Raising a 2-RDM bound without knowing the answer: 6 electrons in 7 orbitals of silylacetylene with its C2–C1–H4 angle at 180°

Silylacetylene (C₂H₄Si, SMILES C#C[SiH3], with its heavy atoms numbered from the left), with its C2–C1–H4 angle set to 180°. Its heavy atoms lie in the xy plane. Bond lengths in Å: C1–C2 1.20; C2–Si 1.85. We keep 6 electrons in 7 localized RHF/6-31G* orbitals, and freeze the other 24. Filled in the mean field: 1 = σ(C1–C2), 2 = σ(C2–Si), 3 = πz(C1–C2). Empty: 4 = π*(C1–C2), 5 = πz*(C1–C2), 6 = σ*(C2–Si), 7 = σ*(C1–C2).

H = Σ h_pq E_pq + ½ Σ (pq|rs)(E_pq E_rs − δ_qr E_ps), where E_pq = a_p†a_q + b_p†b_q, and a and b annihilate up and down electrons. Our bounds are for this finite model, defined by these rounded integrals, with h_pq = h_qp, (pq|rs) = (qp|rs) = (rs|pq) and all others zero. Repulsion integrals under 12 were replaced by their mean field. All energies are in millihartree.
h11 = −3545, h22 = −2810, h33 = −2606, h44 = −2384, h55 = −2334, h66 = −1646, h77 = −1941, h12 = −10, h16 = −4, h17 = 138, h26 = −463, h27 = 5, h35 = 215, h67 = 84
(11|11) = 761, (11|22) = 398, (11|33) = 539, (11|44) = 538, (11|55) = 538, (11|66) = 308, (11|77) = 723, (22|22) = 634, (22|33) = 379, (22|44) = 410, (22|55) = 410, (22|66) = 468, (22|77) = 435, (33|33) = 474, (33|44) = 448, (33|55) = 483, (33|66) = 293, (33|77) = 537, (44|44) = 521, (44|55) = 480, (44|66) = 314, (44|77) = 563, (55|55) = 521, (55|66) = 314, (55|77) = 563, (66|66) = 417, (66|77) = 334, (77|77) = 741
(12|12) = 16, (13|13) = 83, (14|14) = 31, (15|15) = 31, (17|17) = 133, (23|23) = 23, (24|24) = 36, (25|25) = 36, (26|26) = 97, (27|27) = 25, (34|34) = 14, (35|35) = 134, (37|37) = 33, (45|45) = 21, (46|46) = 15, (47|47) = 50, (56|56) = 15, (57|57) = 50
(11|12) = −51, (11|16) = −28, (11|26) = 101, (11|27) = −33, (11|67) = 20, (22|12) = 26, (22|16) = 16, (22|17) = −69, (22|26) = 98, (22|27) = 60, (22|35) = −121, (22|67) = 28, (33|12) = −16, (33|26) = 81, (33|27) = −18, (44|12) = −13, (44|26) = 98, (44|27) = −14, (44|67) = 14, (55|12) = −13, (55|26) = 98, (55|27) = −14, (55|67) = 14, (66|12) = 17, (66|17) = −55, (66|26) = 42, (66|27) = 40, (66|35) = −87, (66|67) = 18, (77|12) = −42, (77|16) = −20, (77|26) = 117, (77|27) = −23, (77|67) = 27
(12|17) = −24, (12|35) = −29, (13|23) = 12, (13|25) = −31, (13|56) = −15, (13|57) = 59, (15|23) = −16, (15|37) = 31, (16|35) = −12, (17|26) = −32, (17|27) = −27, (17|35) = 101, (17|67) = −13, (23|25) = −26, (23|37) = −13, (23|56) = −15, (24|46) = 21, (24|47) = −22, (25|36) = −12, (25|56) = 21, (25|57) = −22, (26|35) = −41, (26|67) = 21, (27|35) = −26

We want a good lower bound on the energy E of the lowest singlet, and will compare with a trial state only at the end. The variational 2-RDM (two-electron reduced density matrix) lower bound, or bootstrap, is a semidefinite program. Its unknowns are the one- and two-body moments (expectation values), and it minimizes ⟨H⟩ under conditions that the true state meets. The moments that it finds, the minimizer, need not be those of any state. They can be taken real, and averaged over spin rotations and the changes of orbitals' signs that leave H unchanged. We start with the sum rules ⟨N⟩ = 6, ⟨E_pq N⟩ = 6⟨E_pq⟩ and ⟨S²⟩ = 0, and with ⟨O†O⟩ ≥ 0 for every O that removes two electrons (the P condition), adds two (Q) or moves one (G). At each step we try further conditions, going on to larger ones, up to a limit, if none gains much. We shortlist them by their results, and from that list keep the cheapest that gains at least nine tenths as much as the best.

For orbital 1, say, α1 = a1†a1, β1 = b1†b1, α1′ = 1 − α1, n1 = E11, m1 = 2 − n1, S1 is its spin, and z1, s1 and d1 project on zero, single and double occupation. Numbers are computed in floating point unless they are called proved. Proved bounds are rounded outwards. Unproved energies and gains can be off by 1 in their last digit, as we round them so that they add up. Working uses the printed numbers, an expectation value given without working uses the unrounded moments, and a 0 may be a small number rounded.

Step 1. P, Q and G give −11091.681. We show a few of the moments, rounded, in units of 10⁻⁴.
moment | meaning | minimizer
m3 | holes in πz(C1–C2) | 595
n5 | electrons in πz*(C1–C2) | 577
m2 | holes in σ(C2–Si) | 163
m3n5 | holes in πz(C1–C2) times electrons in πz*(C1–C2) | 1052
m2n6 | holes in σ(C2–Si) times electrons in σ*(C2–Si) | 281
m1n7 | holes in σ(C1–C2) times electrons in σ*(C1–C2) | 151
S1·S3 | spin correlation of σ(C1–C2) and πz(C1–C2) | −39
S5·S7 | spin correlation of πz*(C1–C2) and σ*(C1–C2) | −37
S3·S5 | spin correlation of πz(C1–C2) and πz*(C1–C2) | −35
E53² | a pair from πz(C1–C2) to πz*(C1–C2) | −2969
E62² | a pair from σ(C2–Si) to σ*(C2–Si) | −1445
E71E53 | electrons from σ(C1–C2) to σ*(C1–C2) and from πz(C1–C2) to πz*(C1–C2) | −1252

Erdahl's T1 condition is ⟨O†O + OO†⟩ ≥ 0 for any sum O of products of three annihilators. The three-body terms cancel. T2 is like T1, but for products of a creator followed by two annihilators. The negative eigenvalues of the whole T1 matrix, over spin orbitals, add up to −879 in those units, with most weight on products of the orbitals 236 (9%), 157 (7%), 137 (6%) and 267 (5%). Those of T2 add up to −5066, led by 5†26 (4%), 3†26 (4%), 2†25 (3%) and 2†23 (2%).

To find the numbered tests, we scan thousands of simple inequalities at the minimizer, and pick a few that it breaks, favouring short ones with a large estimated gain.

(1) An odd number of electrons in πz(C1–C2) leaves a net spin. With Y = m3 − 1 and T = 2 S2 + S3, Y + 2Tz is odd, so its square is at least 1, and averaging over rotations gives 3Y² + 4T² ≥ 3.
⟨Y²⟩ = ⟨1 − m3 + 2 z3⟩ = 10000 − 595 + 2(247) = 9899
⟨T²⟩ = ⟨3 s2 + ¾ s3 + 4 S2·S3⟩ = 3(12) + ¾(100) + 4(−20) = 31
⟨3Y² + 4T² − 3⟩ = 3(9899) + 4(31) − 30000 = −179, which is impossible.

(2) The spin of σ(C2–Si) can't pair fully with πz(C1–C2) and σ*(C2–Si) at once. They have spin j ≤ 1, and its product with a spin ½ is at least −(j + 1)/2. So S2·(S3 + S6) ≥ −s2.
⟨s2 + S2·S3 + S2·S6⟩ = 12 + (−20) + (−5) = −13, which is impossible.

T2′ extends T2 by letting each of its two squares add its own single annihilators, on any of the same orbitals, to O. Braces limit O to some orbitals. Three sets in braces give the orbitals for each of O's three factors. Doublet or quartet limits O to that spin.
A condition's cost is its number of Lagrange multipliers: one for an equation or inequality, and r(r + 1)/2 for each spin block with r rows, which makes 3724 for P, Q and G. Its least eigenvalue is that of its matrix at the current minimizer, in the moments' units, with a row for each distinct product of operators. Its gain is the rise in the bound when we add it and solve again.
To search for good orbitals for a type of condition, we estimate the gains of many choices, solve with up to three of the most promising, and list the best. Other candidates may just take the orbitals of a numbered test. In all we solve with 15 conditions, and list 7.
condition | cost | least eigenvalue | gain
(2) alone | 1 | – | 0.190
(1) for every choice of orbitals | 42 | – | 0.192
T2′ on {3,5}†{2,6}{2,6} | 139 | −12 | 0.207
T1 on {1,2,6,7} | 220 | −15 | 0.522
T2 on {2,5,6} | 423 | −28 | 0.362
T1 on {6}{1,2,5,7}{1,2,3,5,6,7} | 461 | −14 | 0.551
quartet T2 on {2,3,5}†{2,5,6,7}{3,5,6,7} | 465 | −20 | 1.290
We keep quartet T2 on {2,3,5}†{2,5,6,7}{3,5,6,7}, and the bound rises to −11090.391.

Step 2. From here on we mostly pick moments that have changed a lot, or that a test below depends on.
moment | meaning | last minimizer | minimizer
d7 | σ*(C1–C2) doubly occupied | 25 | 26
n7 | electrons in σ*(C1–C2) | 104 | 103
n4n5 | electrons in π*(C1–C2) times electrons in πz*(C1–C2) | 3 | 41
S1·S2 | spin correlation of σ(C1–C2) and σ(C2–Si) | 6 | −4
E21 | an electron from σ(C1–C2) to σ(C2–Si) | 5 | 13

The negative eigenvalues of T1 add up to −627, led by 137 (7%), 157 (6%), 256 (5%) and 226 (4%). Those of T2 add up to −3754, led by 3†26 (3%), 5†17 (2%), 6†36 (2%) and 6†56 (2%).

(3) An orbital that is empty or doubly occupied acts as a spin ½ (Anderson's pseudospin), which adding a pair flips. W = ¼[(n4 − 1)(n7 − 1) + (E47² + E74²)] is a product of the pseudospins of π*(C1–C2) and σ*(C1–C2). It is ¼ or −¾ if neither is singly occupied, and otherwise 0. So W ≤ ¼(1 − s7).
⟨¼(1 − s7) − W⟩ = ⟨¼ n4 + ½ d7 − ¼ n4n7 − ½ E74²⟩ = ¼(40) + ½(26) − ¼(36) − ½(35) = −3.5, which is impossible.

(4) The spin of σ*(C1–C2) can't pair fully with σ(C1–C2) and πz*(C1–C2) at once. They have spin j ≤ 1. So S7·(S1 + S5) ≥ −s7.
⟨s7 + S1·S7 + S5·S7⟩ = 51 + (−24) + (−36) = −9, which is impossible.

We can ask that a few orbitals have a positive reduced density matrix, with only the electron numbers and spins that the other orbitals can complete. Its higher moments are new unknowns, shared with any other condition on those orbitals. A density matrix has a row for each allowed state. Higher moments are chosen to make the least eigenvalue as large as possible, even where kept conditions share them.
We solve with 19 conditions, and list 9.
condition | cost | least eigenvalue | gain
(3) alone | 1 | – | 0.012
(4) alone | 1 | – | 0.075
(3) for every choice of orbitals | 42 | – | 0.012
density matrix of {1,5,7} | 105 | −0.69 | 0.273
T2 on {1,5,7} | 423 | −8.5 | 0.210
quartet T2 on {1,2,3,5,6,7}†{1,5,7}{3,5,7} | 666 | −11 | 0.939
T2′ on {2,6}†{3,5}{2,6,7} | 673 | −12 | 0.249
T1 on {1,2,4,6,7} | 875 | −14 | 0.543
T1 on {1,7}{1,2,5}{2,3,5,6,7} | 925 | −16 | 0.661
We keep quartet T2 on {1,2,3,5,6,7}†{1,5,7}{3,5,7}, and the bound rises to −11089.452.

Step 3.
moment | meaning | last minimizer | minimizer
n4 | electrons in π*(C1–C2) | 40 | 33
S5·S6 | spin correlation of πz*(C1–C2) and σ*(C2–Si) | −23 | −15
S5·S7 | spin correlation of πz*(C1–C2) and σ*(C1–C2) | −36 | −27
E71E62 | electrons from σ(C1–C2) to σ*(C1–C2) and from σ(C2–Si) to σ*(C2–Si) | 381 | 471
E72E16 | electrons from σ(C2–Si) to σ*(C1–C2) and from σ*(C2–Si) to σ(C1–C2) | 19 | 26

The negative eigenvalues of T1 add up to −391, led by 256 (7%), 226 (7%), 236 (5%) and 266 (5%). Those of T2 add up to −2341, led by 3†26 (4%), 5†26 (3%), 3†35 (3%) and 5†35 (3%).

(5) This tests the amplitude for moving two electrons from σ(C2–Si) and πz*(C1–C2) to πz(C1–C2) and σ*(C2–Si) with the T1 operators u = a2a5b6, v = b1a5a7, w = a3a5b5 and x = a3a6b6, writing (u,v) for ⟨u†v + vu†⟩.
(u,u) = ⟨α2α5β6 + α2′α5′β6′⟩ = ⟨½ m2 − ¼ m2n5 − ¼ m2n6 + ¼ n5n6 + ⅓ S2·S5 − ⅓ S2·S6 − ⅓ S5·S6⟩ = ½(157) − ¼(107) − ¼(243) + ¼(77) + ⅓(8) − ⅓(−6) − ⅓(−15) ≈ 19.9
(v,v) = ⟨β1α5α7 + β1′α5′α7′⟩ = ⟨½ m1 − ¼ m1n5 − ¼ m1n7 + ¼ n5n7 − ⅓ S1·S5 − ⅓ S1·S7 + ⅓ S5·S7⟩ = ½(107) − ¼(84) − ¼(136) + ¼(74) − ⅓(16) − ⅓(−27) + ⅓(−27) ≈ 11.7
(w,w) = ⟨α3α5β5 + α3′α5′β5′⟩ = ⟨½ m3 + d5 − ½ m3n5⟩ = ½(562) + 240 − ½(1027) = 7.5
(x,x) = ⟨α3α6β6 + α3′α6′β6′⟩ = ⟨½ m3 + d6 − ½ m3n6⟩ = ½(562) + 52 − ½(76) = 295
(u,v) = ⟨−a7†b1†b6a2⟩ = ⟨−⅙ E12E76 − ⅓ E72E16⟩ = −⅙(−4) − ⅓(26) = −8
(u,w) = ⟨a2†b6†b5a3⟩ = ⟨⅓ E23E65 + ⅙ E63E25⟩ = ⅓(21) + ⅙(−7) ≈ 5.8
(u,x) = ⟨a3†a6†a5a2⟩ = ⟨⅙ E32E65 − ⅙ E62E35⟩ = ⅙(223) − ⅙(−179) = 67
(v,w) = ⟨−a7†b1†b5a3⟩ = ⟨−⅙ E13E75 − ⅓ E73E15⟩ = −⅙(−39) − ⅓(1) ≈ 6.2
(v,x) = 0
(w,x) = ⟨a6†b6†b5a5⟩ = ⟨½ E65²⟩ = ½(−22) = −11
For O = 4u + 3v − 3w − x, (O,O) = 16(19.9) + 9(11.7) + 9(7.5) + 295 + 24(−8) − 24(5.8) − 8(67) − 18(6.2) − 6(0) + 6(−11) ≈ −259, which is impossible.

(6) The spin of πz*(C1–C2) can couple to π*(C1–C2) only while that holds one electron, and S4·S5 is −¾ in a singlet and ¼ in a triplet. So S4·S5 ≥ −¾ s4.
⟨¾ s4 + S4·S5⟩ = ¾(3) + (−7) = −4.75, which is impossible.

We solve with 18 conditions, and list 9.
condition | cost | least eigenvalue | gain
(6) alone | 1 | – | 0.021
density matrix of {4,5} | 15 | −0.79 | 0.021
quartet T2 on {1,2,6,7} | 300 | −8.5 | 0.205
T1 on {5,6}{1,2,3}{5,6,7} | 345 | −11 | 0.256
T2 on {2,3,6} | 423 | −10 | 0.043
T1 on {2,4,5,6,7} | 875 | −12 | 0.426
T1 on {1,7}{1,2,5}{2,3,5,6,7} | 925 | −8.6 | 0.246
T1 on {3,5}{1,2,5,6}{2,3,6,7} | 1126 | −15 | 0.625
T2′ on {1,2,6,7}†{2,6}{3,5} | 1126 | −12 | 0.305
We keep T1 on {3,5}{1,2,5,6}{2,3,6,7}, and the bound rises to −11088.827.

Step 4.
moment | meaning | last minimizer | minimizer
d4 | π*(C1–C2) doubly occupied | 15 | 20
m2n5 | holes in σ(C2–Si) times electrons in πz*(C1–C2) | 107 | 80
S4·S5 | spin correlation of π*(C1–C2) and πz*(C1–C2) | −7 | −1
E41² | a pair from σ(C1–C2) to π*(C1–C2) | −446 | −526
E74² | a pair from π*(C1–C2) to σ*(C1–C2) | 26 | 30

The negative eigenvalues of T1 add up to −162, led by 226 (10%), 117 (8%), 126 (7%) and 345 (7%). Those of T2 add up to −1417, led by 7†34 (3%), 4†26 (3%), 3†35 (2%) and 5†35 (2%).

(7) This tests the amplitude for moving a pair from π*(C1–C2) to σ*(C1–C2) with the T1 operators u = a1a7b7, v = a1a6b7, w = a1a4b4 and x = a3b5a7.
(u,u) = ⟨α1α7β7 + α1′α7′β7′⟩ = ⟨½ m1 + d7 − ½ m1n7⟩ = 6
(v,v) = ⟨α1α6β7 + α1′α6′β7′⟩ = ⟨½ m1 − ¼ m1n6 − ¼ m1n7 + ¼ n6n7 + ⅓ S1·S6 − ⅓ S1·S7 − ⅓ S6·S7⟩ = 22
(w,w) = ⟨α1α4β4 + α1′α4′β4′⟩ = ⟨½ m1 + d4 − ½ m1n4⟩ = 54
(x,x) = ⟨α3β5α7 + α3′β5′α7′⟩ = ⟨½ m3 − ¼ m3n5 − ¼ m3n7 + ¼ n5n7 − ⅓ S3·S5 + ⅓ S3·S7 − ⅓ S5·S7⟩ = 50
(u,v) = ⟨−a7†a6α1′ + a7†a6β7⟩ = ⟨½ E76n7 − ⅙ E76m1 − ⅙ E71E16⟩ = 9
(u,w) = ⟨a7†b7†b4a4⟩ = ⟨½ E74²⟩ = 15
(u,x) = ⟨−a1†b7†b5a3⟩ = ⟨−⅓ E13E75 − ⅙ E73E15⟩ = 11
(v,w) = ⟨a6†b7†b4a4⟩ = ⟨½ E64E74⟩ = −2
(v,x) = 0
(w,x) = 0
For O = 8u − 3v − 2w − 2x, (O,O) = 64(6) + 9(22) + 4(54) + 4(50) − 48(9) − 32(15) − 32(11) + 12(−2) + 12(0) + 8(0) = −290, which is impossible.

(8) W = S4·S6 − 2 S4·S7 vanishes unless π*(C1–C2) has an unpaired electron. If only orbital 6 has one too, W ≥ −¾, and if only 7 has, W ≥ −½. If both have, W is −¼ in the quartet and ¼ ± ½√7 in the doublets. So, rounding down, W ≥ −(9/8) s4.
⟨(9/8) s4 + S4·S6 − 2 S4·S7⟩ = (9/8)(1) + (−2) − 2(4) ≈ −8.9, which is impossible.

We solve with 17 conditions, and list 9.
condition | cost | least eigenvalue | gain
density matrix of {4,6,7} | 105 | −0.74 | 0.064
(8) for every choice of orbitals | 210 | – | 0.026
T1 on {1,3}{4,7}{4,5,6,7} | 355 | −4.4 | 0.120
T2 on {3,4,7} | 423 | −5.2 | 0.042
T1 on {1,2,4,6,7} | 875 | −8.5 | 0.346
T1 on {2,4,5,6,7} | 875 | −9.0 | 0.319
quartet T2 on {1,2,3,6,7} | 1275 | −7.0 | 0.371
T2′ on {1,2,7}†{1,2,6}{2,6,7} | 1446 | −5.5 | 0.116
T1 on {1,7}{1,4,5,7}{2,3,4,6,7} | 1516 | −6.4 | 0.281
We keep T1 on {1,2,4,6,7}, and the bound rises to −11088.481.

Step 5. The unit is now 10⁻⁵.
moment | meaning | last minimizer | minimizer
m1 | holes in σ(C1–C2) | 1067 | 1034
n4n6 | electrons in π*(C1–C2) times electrons in σ*(C2–Si) | 261 | 117
n4n7 | electrons in π*(C1–C2) times electrons in σ*(C1–C2) | 286 | 148
S1·S5 | spin correlation of σ(C1–C2) and πz*(C1–C2) | 150 | 156
E52² | a pair from σ(C2–Si) to πz*(C1–C2) | −4184 | −4857

The negative eigenvalues of T1 add up to −1012, led by 226 (9%), 127 (7%), 147 (7%) and 266 (6%). Those of T2 add up to −8459, led by 5†35 (4%), 3†35 (3%), 2†26 (3%) and 5†34 (3%).

(9) The spin of πz*(C1–C2) can couple to σ(C1–C2) only while that holds one electron. So S1·S5 ≤ ¼ s1.
⟨¼ s1 − S1·S5⟩ = ¼(590) − 156 = −8.5, which is impossible.

We solve with 17 conditions, and list 9.
condition | cost | least eigenvalue | gain
(9) alone | 1 | – | 0.011
(9) for every choice of orbitals | 42 | – | 0.032
T2 on {4,6,7} | 423 | −44 | 0.018
density matrix of {1,2,6,7} | 902 | −2.1 | 0.410
quartet T2 on {1,2,3,6,7} | 1275 | −48 | 0.196
T2′ on {1,2,5,6}†{5,6}{1,3,5} | 1695 | −38 | 0.055
T1 on {1,3,5}{1,2,3,5,7}{2,3,5,6,7} | 1960 | −51 | 0.178
T1 on {1,2,3,5,6,7} | 2695 | −69 | 0.357
T2′ on {1,2,5,7}†{1,3,5}{2,3,5,7} | 4761 | −58 | 0.181
We keep the density matrix of {1,2,6,7}, and the bound rises to −11088.071.

Step 6. The unit is now 10⁻⁴.
moment | meaning | last minimizer | minimizer
n4 | electrons in π*(C1–C2) | 36 | 31
m1m2 | holes in σ(C1–C2) times holes in σ(C2–Si) | 36 | 15
m2m3 | holes in σ(C2–Si) times holes in πz(C1–C2) | 62 | 76
S4·S6 | spin correlation of π*(C1–C2) and σ*(C2–Si) | −1 | −3
E53² | a pair from πz(C1–C2) to πz*(C1–C2) | −2970 | −2981

The negative eigenvalues of T1 add up to −92, led by 127 (9%), 126 (8%), 226 (7%) and 117 (6%). Those of T2 add up to −792, led by 5†35 (4%), 3†35 (4%), 5†37 (2%) and 5†26 (2%).

(10) W = 3 S4·S6 − 2 S4·S7 vanishes unless π*(C1–C2) has an unpaired electron. If only orbital 6 has one too, W ≥ −9/4, and if only 7 has, W ≥ −½. If both have, W is ¼ in the quartet and −¼ ± ½√19 in the doublets. So, rounding down, W ≥ −(5/2) s4.
⟨(5/2) s4 + 3 S4·S6 − 2 S4·S7⟩ = (5/2)(2) + 3(−3) − 2(3) = −10, which is impossible.

We solve with 9 conditions, and list 5.
condition | cost | least eigenvalue | gain
(10) alone | 1 | – | 0.024
(10) for every choice of orbitals | 210 | – | 0.037
T1 on {2,4,5,6,7} | 875 | −2.4 | 0.067
T1 on {1,2,5}{1,2,3,7}{2,3,5,6,7} | 1901 | −4.9 | 0.186
quartet T2 on {1,2,3,5,6,7} | 4095 | −7.5 | 0.917
We keep quartet T2 on {1,2,3,5,6,7}, and the bound rises to −11087.154.

Step 7.
moment | meaning | last minimizer | minimizer
m2m3 | holes in σ(C2–Si) times holes in πz(C1–C2) | 76 | 49
m3n6 | holes in πz(C1–C2) times electrons in σ*(C2–Si) | 64 | 38
n5n6 | electrons in πz*(C1–C2) times electrons in σ*(C2–Si) | 56 | 34
E51² | a pair from σ(C1–C2) to πz*(C1–C2) | −195 | −231
E52E63 | electrons from σ(C2–Si) to πz*(C1–C2) and from πz(C1–C2) to σ*(C2–Si) | 197 | 89

The negative eigenvalues of T1 add up to −18, led by 334 (18%), 117 (17%), 226 (14%) and 177 (7%). Those of T2 add up to −183, led by 5†34 (9%), 5†35 (6%), 3†35 (5%) and 6†34 (5%).

We solve with 12 conditions, and list 9.
condition | cost | least eigenvalue | gain
density matrices of {1,2,4,7} and {1,4,6,7} | 1804 | −0.06 | 0.054
T1 on {1,2,5}{1,2,3,7}{2,3,5,6,7} | 1901 | 0.33 | 0.000
T2 on {3,4,6,7} | 2380 | −0.49 | 0.001
T2′ on {1,3,4,7}†{1,2,3,4,7}{1,2,3,4,7} | 6925 | −1.1 | 0.011
all of T1 | 6958 | −2.3 | 0.164
quartet T2 on {2,3,4,5,6,7}†{1,3,4,5,6,7}{2,3,4,5,6,7} | 8001 | −2.0 | 0.037
quartet T2 | 10878 | −3.0 | 0.064
T2 on {1,2,3,4,5,6,7}†{2,3,5}{1,2,3,4,5,6} | 21525 | −1.4 | 0.022
T2′ on {1,2,3,5,6,7} | 30201 | −11 | 0.699
The last addition has cut the gain of T1 on {1,2,5}{1,2,3,7}{2,3,5,6,7} from 0.186 to 0.000. We keep T2′ on {1,2,3,5,6,7}, and the bound rises to −11086.455.

We stop here, at our limit of seven steps.

How much is still missing? The bound has risen by 5.226, while the sum of T2's negative eigenvalues, in units of 10⁻⁴, has gone from −5066 to −14. But that sum can't see what T2 itself misses, so a small one doesn't mean a small gap. To know, we need an upper bound.
A configuration lists the number of electrons in each orbital. The upper bound comes from a trial state, here the lowest singlet eigenvector, at −11086.230. Its main configurations, with their weights rounded down, are 2220000 96.2%, 2200200 2.1%, 1210101 0.49%, 2020020 0.39%, 2110110 0.19%, 0220002 0.13%. So the gap was 5.451 and is now 0.225, with 96% of it closed.

These seven additions cost 38330. Leaving out each addition in turn would lose 0.000, 0.000, 0.000, 0.000, 0.048, 0.000 and 0.699. So quartet T2 on {1,2,3,5,6,7}, for one, could now be dropped. For comparison, P, Q and G would leave 1.687 with all of T1 at a cost of 6958, or 0.086 with all of T2′ at a cost of 74781.

For the conditions that we kept, the Lagrange multipliers write H as a constant plus terms with nonnegative expectation values (a sum-of-squares certificate, too long to print). Rounding them and the trial state, checking in exact arithmetic and rounding the result outwards proves −11086.456 ≤ E ≤ −11086.229.
Evaluating the certificate in the trial state shows where the remaining gap is, rounded so as to add up: 0.014 in P, 0.017 in Q, 0.040 in G, 0.025 in the density matrix of {1,2,6,7}, 0.002 in quartet T2 on {1,2,3,5,6,7} and 0.127 in T2′ on {1,2,3,5,6,7}. The other conditions have under 0.001 each.